The mixture A₂B₂ in a one-dimensional trap, with contact forces

Two bosons A of mass 1 and two bosons B of mass 4 move in ℝ, each with p²/2m + ½mx² (ħ = ω = 1). A pair at distance r has V = 0 for AA, V = −0.5δ(r) for AB and V = −0.25δ(r) for BB. E is the ground-state energy.

Bounds, including those on the pairs' levels, are rounded outwards (lower ones down, upper ones up); a tiny safety margin can shift even round values. The gap and percentages come from the printed numbers.

The total mass is 2 + 8 = 10. Post's identity makes H − 1/2 a sum of pair terms ½wp² + ½kr² + V, with k = mm′/10 and w = (m + m′)²/(10mm′). For gδ(r) the lowest level is η√(wk), where 2Γ(¾ − η/2)/Γ(¼ − η/2) = −γ and γ = g/(w³k)^¼.
pair | number | k | w | √(wk) | γ | η | level ≥
AA | 1 | 1/10 | 2/5 | 0.2000 | 0 | 0.5000 | 0.0999
AB | 4 | 2/5 | 5/8 | 0.50000 | −0.89443 | −0.22241 | −0.1113
BB | 1 | 8/5 | 2/5 | 0.80000 | −0.44194 | 0.20263 | 0.1621
So E ≥ 0.5 + 0.0999 − 4 × 0.1113 + 0.1621 = 0.3168.

The internal kinetic energy of A₂ and B₂ can be reshared, since any normalized mix of pᵢ − P/N, pⱼ − P′/N′ and two species' relative momentum is conjugate to r, with P and P′ their total momenta. A share s from N bosons of total mass M gives like pairs w = 4s/M, and n unlike pairs √w = Σ√(s(N − 1)²/Mn) + √((M + M′)²/10MM′n). A gives 0.047 (was 1/5) to AA and 0.953 (was 4/5) to AB; B gives 0.34 (was 1/5) to AB and 0.66 (was 4/5) to BB (10 ms to optimize).
pair | w, rounded down | √(wk) | γ | η | level ≥
AA | 0.047 × 2 ≥ 0.094000 | 0.09695 | 0 | 0.5000 | 0.0484
AB | [√(0.953 × 1/8) + √(0.34 × 1/32) + √(5/32)]² ≥ 0.71150 | 0.53348 | −0.81157 | −0.13404 | −0.0716
BB | 0.66 × 1/2 ≥ 0.33000 | 0.7266 | −0.5105 | 0.1468 | 0.1066
Now E ≥ 0.5 + 0.0484 − 4 × 0.0716 + 0.1066 = 0.3686.

From above take exp(−½Σar²), with a = 0.12 for AA, 0.72 for AB and 2.2 for BB. A pair has ⟨r²⟩ = (1/2)R and ⟨δ⟩ = 1/√(πR), where R is its resistance in a network of conductances a. Modes within A have stiffness 2 × 0.12 + 2 × 0.72 = 1.68 and within B have stiffness 2 × 0.72 + 2 × 2.2 = 5.84. Energies are rounded up.
pair | R | (1/4)a(1/m + 1/m′) | (1/4)kR | ⟨V⟩ | all such pairs
AA | 2/1.68 ≈ 1.190 | 0.0600 | 0.0298 | 0 | 0.0898
AB | (1/2)/1.68 + (1/2)/5.84 + 1/2.880 ≈ 0.7305 | 0.2250 | 0.0731 | −0.3300 | −0.1276
BB | 2/5.84 ≈ 0.3425 | 0.2750 | 0.1370 | −0.2410 | 0.1710
With the centre of mass, E ≤ 0.6332.

So 0.3686 ≤ E ≤ 0.6332. The gap 0.2646 is 17% of the trial state's Σ|⟨V⟩| = 1.56, and resharing closed 16% of Post's. Gaussians of the unrounded widths overshoot the reshared levels by totals of 0.0011 for AA, 0.2329 for AB and 0.0303 for BB, leaving 0.0003 for the trial state's extra kinetic energy and rounding.

Changing only AB gives:
V for AB | A's share to AB | Post | reshared | upper
0.5δ(r) | 0.79 | 2.489 | 2.495 | 2.715
−0.25δ(r) | 0.89 | 1.158 | 1.164 | 1.249
−δ(r) | 0.991 | −2.299 | −1.871 | −0.914